Can H₆⁵⁺ as a piece of the square lattice hold together at any size?

Nuclei 1–6, each of charge 1, are fixed in the xy plane at (0,0), (0,1), (1,1), (2,1), (3,1) and (3,2), in units of a. An electron in ℝ³, at distances r₁, …, r₆ from them, has H = −½Δ − 1/r₁ − … − 1/r₆ in atomic units. Does its ground energy E(a), plus the nuclear repulsion, ever fall below hydrogen's −0.5? If the charges are multiplied by t, below which t* does some size fall under the scaled atom's −0.5t²?

Bounds are rounded outwards (lower ones down, upper ones up), with coefficients of −1/a² rounded up and sizes after "up to" rounded down. The gap comes from the printed bounds.

The point group C₂h makes the sites within {1,6}, {2,5} and {3,4} equivalent. The repulsion is u/a with u = 5/1 + 2/1.41 + 2/2 + 2/2.24 + 1/3 + 2/3.16 + 1/3.61, which with exact distances is between 9.55 and 9.56. So H₆⁵⁺ can be bound only where B = a(−0.5 − E) exceeds u.

Large a. For any vector field F, ‖∇ψ + Fψ‖² ≥ 0 shows that E is above the least value of W = potential + ½div F − ½F². Take F radial, of size Z(1 − r²/(0.5a)²), within 0.5a of each nucleus Z, and zero elsewhere. There the other charges Z′, at distances xa, attract by at most Φ/a + Gr/a², with Φ = Σ Z′/x and G = Σ Z′/(x(x − 0.5)). So W ≥ −Z²/2 − Φ/a − Gr/a² + (Z²r²/2 − 2Zr)/(0.5a)². Minimizing over r leaves −Z²/2 − Φ/a − (2 + 0.25G/Z)²/(0.5a²). Outside, W is harmonic, and it jumps up on leaving a sphere, so it is no lower. With exact distances and Φ and G rounded up, E is above the least of these:
site 1: Φ = 1/1 + 1/1.41 + 1/2.24 + 1/3.16 + 1/3.61 ≈ 2.75 and G = 1/(1×0.5) + 1/(1.41×0.914) + 1/(2.24×1.74) + 1/(3.16×2.66) + 1/(3.61×3.11) ≈ 3.24, giving −0.5 − 2.75/a − 15.8/a²;
site 2: Φ = 2/1 + 1/2 + 1/3 + 1/3.16 ≈ 3.15 and G = 2/(1×0.5) + 1/(2×1.5) + 1/(3×2.5) + 1/(3.16×2.66) ≈ 4.59, giving −0.5 − 3.15/a − 19.9/a²;
site 3: Φ = 2/1 + 1/1.41 + 1/2 + 1/2.24 ≈ 3.66 and G = 2/(1×0.5) + 1/(1.41×0.914) + 1/(2×1.5) + 1/(2.24×1.74) ≈ 5.37, giving −0.5 − 3.66/a − 22.4/a².

Small a. E rises with a (Lieb–Simon) from the united atom's −18, so B ≤ u up to a = 9.55/17.5 ≥ 0.54. Birman–Schwinger floors carry that on. They keep 3 shells of Sturmians a site, and overstate the attraction by giving all later shells the next one's strength, 1/4:
E(0.54) ≥ −6.22 covers a ≤ 9.55/5.72, so up to 1.6.
E(1.6) ≥ −3.23 covers a ≤ 9.55/2.73, so up to 3.4.
E(3.4) ≥ −2.56 covers a ≤ 9.55/2.06, so up to 4.6.
From 4.6 on, the large-a formula gives B ≤ 8.6 ≤ 9.55. So no size of this H₆⁵⁺ is bound. With 1 and 2 shells the steps only get to 1.6 and 3.1. It takes 3 steps with 3 shells (40 ms) and 3 steps with 4 shells (70 ms).

Charges times t, at size a/t, have t² times the energy and t³ times the repulsion, so t* = sup B/u. (Below it the cluster beats one atom and bare nuclei, though it may still break up in other ways.) The floors below use 12 shells, or where starred Neumann bracketing with a sphere around each nucleus. Between rows E rises, and a²E lies above its chord, being a minimum of functions linear in a. That gives a ceiling on B throughout the stretch from the row before. The last column, from Gaussians, is uncertified.
a | E ≥ | B ≤ | B ≤, throughout | B ≈
0.5 | −6.444 | 2.98 | 3.23 | 2.97
1 | −4.042 | 3.55 | 3.55 | 3.54
1.5 | −3.010 | 3.77 | 3.77 | 3.76
2 | −2.429 | 3.86 | 3.86 | 3.85
2.5 | −2.057 | 3.90 | 3.90 | 3.87
3 | −1.799 | 3.90 | 3.91 | 3.87
4 | −1.471 | 3.89 | 3.93 | 3.82
5 | −1.280 | 3.90 | 3.93 | 3.76
6 | −1.165 | 3.99 | 4.00 | 3.71
8 | −1.049 | 4.40 | 4.40 | 3.67
10 | −0.9993 | 5.00 | 5.00 | 3.66
12 | −0.9509* | 5.42 | 5.42 | 3.66
15 | −0.8423* | 5.14 | 5.42 | 3.65
Beyond 15, the large-a formula gives B ≤ 5.16. At a = 2.5 a Sturmian trial function has E ≤ −2.039, so B reaches 3.84. The ceiling 5.42 comes from 12 ≤ a ≤ 15, where B is really about 3.65, so most of the slack there is in the floors. So 3.84/9.56 ≤ t* ≤ 5.42/9.55, or t* is in [0.401, 0.568], a gap of 42% of the lower end.